Casimir inequalities for the spin-(½, 3/2) Heisenberg comb

Each cell n ∈ ℤ has spins aₙ and bₙ of lengths ½ and 3/2 (ħ = 1), and

H = Σₙ [2 aₙ·aₙ₊₁ − aₙ·bₙ].

Bound the ground-state energy per cell, e, in exact rationals by adding angular momenta.

Bounds and percentage ranges are rounded outwards (lower ends down, upper ends up), but a fraction's decimal after ≈ is rounded to the nearest. The gap and percentages come from the printed bounds.

Averaged over n, let x = ⟨aₙ·aₙ₊₁⟩ and y = ⟨aₙ·bₙ⟩, so that e = 2x − y. A block here is two groups of spins, with one coupling inside each and one between them. The pairs in a group of total length A add up to [A(A + 1) − Σs(s + 1)]/2, and groups of lengths A ≥ B have a scalar product in [−B(A + 1), AB]. A block's lowest level is a linear inequality on the means, and a linear program combines these.

Single bonds give x ≥ −3/4 and y ≤ 3/4, so e ≥ −3/2 − 3/4 = −9/4 = −2.25.

Blocks of three spins:
- a₂·(a₁ + a₃) ≥ −½×(1 + 1), so x ≥ −1/2 (the last optimum had −3/4).
Then e = 2x − y ≥ −1 − 3/4 = −7/4 = −1.75. An optimal point is x = −1/2, y = 3/4. Such blocks of four, five or six gain nothing in x and y alone.

All two-group blocks of up to six among seven consecutive spins (ordered a₁, b₁, a₂, …), with 10 unknowns, stay at −7/4.

From above, take products of blocks in which two groups at full length are coupled to their least total spin. The projection theorem gives the moments, and a bond between blocks has their product. Periods of 1, 2, 3 and 4 cells were searched.
- Single spins, repeated every two cells: point a₁, b₁ up and a₂, b₂ down. Then x = −1/4 and y = 3/4, so e ≤ −5/4 = −1.25.
- Pairs: nothing lower was found.
- Up to five spins, repeated every four cells: couple a₂ + b₂ + a₄ + b₄ (spin 4) with a₃ to total spin 7/2, pointing down, so that, for example, ⟨a₂·a₃⟩ = −5/16, ⟨b₂·a₃⟩ = −15/16, ⟨aᶻ₂⟩ = −35/72, ⟨bᶻ₂⟩ = −35/24 and ⟨aᶻ₃⟩ = 7/18; point a₁, b₁, b₃ up. Then x = (−2×35/144 − 2×5/16)/4 = −5/18 and y = (3×3/4 + 7/12)/4 = 17/24, so e ≤ −91/72 ≈ −1.2639.

Numerically, locally translation-invariant density matrices on 8 spins certify e ≥ −1.492 (2 s for the best cluster tried), and a matrix-product state of bond dimension 32 certifies e ≤ −1.461 (1 s). The gap between the rational bounds −7/4 and −91/72 is 0.486, about 33% of |e| ≈ 1.461. By the numerical bounds, the rational lower bound's own error is 53 to 60% of that gap.

The matrix-product state has x = −0.390 and y = 0.681 (uncertified). Its excess over −7/4 is the sum of each inequality's slack times its multiplier:

inequality | slack | multiplier | product
x ≥ −1/2 | 0.110 | 2 | 0.220
y ≤ 3/4 | 0.069 | 1 | 0.069

These products, from the rounded means, add up to 0.289.